Temple's bound with a proved gap for a nine-site piece of the triangular lattice in the Hubbard model

The sites, with one orbital each, lie on a triangular grid:

 1   2
   3   4   5
 6   7   8
   9

The 15 nearest-neighbour bonds are 1–2–3–4–5, 6–7–8, 1–3, 2–4, 3–6, 3–7, 4–7, 4–8, 5–8, 6–9 and 7–9. The Hamiltonian is H = −t Σ hᵢⱼ + U Σ nᵢ↑nᵢ↓, where hᵢⱼ = Σσ (c†ᵢσ cⱼσ + h.c.) hops along a bond. Here t = 1 and U = 1, so energies are in units of t.

With eight electrons and total spin 0, this finite lattice model has 5,292 multiplets, with energies E₀ ≤ E₁ ≤ …. We bound E₀ from both sides, using only products of the Hamiltonian with vectors.

Bounds are rounded outwards: lower ones (including Temple's ρ) down, and upper ones (the mean energies) up. Differences and percentages come from the printed numbers.

Temple's inequality says that a state with mean energy m and variance σ² gives E₀ ≥ m − σ²/(ρ − m), provided that m < ρ ≤ E₁. It follows from ⟨(H − E₀)(H − ρ)⟩ ≥ 0. A Ritz value for E₁ is an upper bound, so it can't serve as ρ. But the repulsion is positive, so no level Eⱼ falls as U grows, and at U = 0 all are known. The one-electron levels are −3.745, −1.618 (twice), 0.396, 0.618 (twice), 1.349 and 2 (twice). Listing their occupations from the lowest up, the free singlets begin:

level | occupations | energy
E₀ | 2222 | −13.170
E₁–E₂ | 22211, 222101 | −12.948
E₃–E₅ | 22202, 222011, 222002 | −12.726
E₆ | 2221001 | −12.217
E₇–E₈ | 2220101, 2220011 | −11.995
E₉–E₁₀ | 22210001, 222100001 | −11.566
E₁₁–E₁₄ | 22201001, 22200101, 222010001, … | −11.344
E₁₅ | 2220002 | −11.264
E₁₆–E₁₉ | 21221, 212201, 22121, … | −10.934

The free E₁ gives ρ = −12.948, but at U = 1 the best trial state has m = −11.515646, which is above it. So start from E₁₆ ≥ −10.934 and raise U in steps, with the start and the steps planned from the numerical low spectrum up to the final U. Eⱼ ≥ x means that at most j levels lie below x, so finding i of them in a window under x leaves at most j − i below the window, there and at all larger U. Residuals verify each value to 10⁻⁴ (0.3 s in all, without the planning).

U | known | eigenvalues found below that | conclusion
0.15 | E₁₆ ≥ −10.934 | −10.9811, −11.0614, −11.0651, −11.0651, −11.0784 | E₁₁ ≥ −11.079
0.25 | E₁₁ ≥ −11.079 | −11.1196, −11.1196 | E₉ ≥ −11.120
0.45 | E₉ ≥ −11.120 | −11.1686, −11.1686 | E₇ ≥ −11.169
0.6 | E₇ ≥ −11.169 | −11.2253 | E₆ ≥ −11.226
0.8 | E₆ ≥ −11.226 | −11.2714, −11.3330, −11.3330 | E₃ ≥ −11.334
0.95 | E₃ ≥ −11.334 | −11.3481, −11.3481 | E₁ ≥ −11.349

So ρ = −11.349 is valid at U = 1, whereas such a chain from E₉ or E₁₁ is estimated to end near −11.81 or −11.65. The trial states are Lanczos vectors grown from the free ground singlet, which has Σ⟨nᵢ↑nᵢ↓⟩ = 3×0.3186 + 3×0.1285 + 3×0.1684 = 1.8465, and so m ≈ −13.170 + 1×1.8465. The tridiagonal matrix begins with −11.32, −5.40, −4.31, −2.91, −0.51 on its diagonal and 0.84, 3.04, 4.06, 5.04 beside it. Lehmann's bound is Temple's for the vector of the same Krylov space that makes it highest. Widths are shares of the 0.193 that m gains in all.

Lanczos steps | m ≥ E₀ | σ² | ρ − m | Temple | width | Lehmann | width
0 | −11.323 | 0.708 | −0.026 | no bound | – | no bound | –
1 | −11.4405 | 0.176 | 0.0915 | −13.37 | 1000% | −13.06 | 839%
2 | −11.471 | 0.0887 | 0.122 | −12.20 | 378% | −11.94 | 243%
3 | −11.486 | 0.0681 | 0.137 | −11.99 | 261% | −11.72 | 121%
4 | −11.497 | 0.0481 | 0.148 | −11.83 | 173% | −11.63 | 69%
6 | −11.5091 | 0.0241 | 0.1601 | −11.66 | 78% | −11.559 | 26%
8 | −11.514 | 0.00744 | 0.165 | −11.560 | 24% | −11.532 | 9.3%
10 | −11.5152 | 0.00143 | 0.1662 | −11.5239 | 4.5% | −11.5198 | 2.4%
12 | −11.5155 | 0.000428 | 0.1665 | −11.5181 | 1.3% | −11.5167 | 0.62%
15 | −11.51562 | 0.000100 | 0.16662 | −11.51623 | 0.32% | −11.51585 | 0.12%
20 | −11.515646 | 0.00000078 | 0.166646 | −11.515651 | 0.0026% | −11.515650 | 0.0021%

Taking E₀ ≈ −11.515646, after six steps the upper bound is off by 0.0065 and Temple's by 0.14. The inequality allows the admixed states to sit at ρ, 0.167 above E₀, while their typical excitation energy σ²/(m − E₀) is 0.0241/0.0065 ≈ 3.7. The numerical E₁ ≈ −11.274 in place of ρ would narrow Temple's last bracket by a factor of 1.45. Temple's last bound is −11.515651, and Lehmann's best gives −11.515650 ≤ E₀ ≤ −11.515646. This singlet is nondegenerate, with the next at least 0.166646 higher.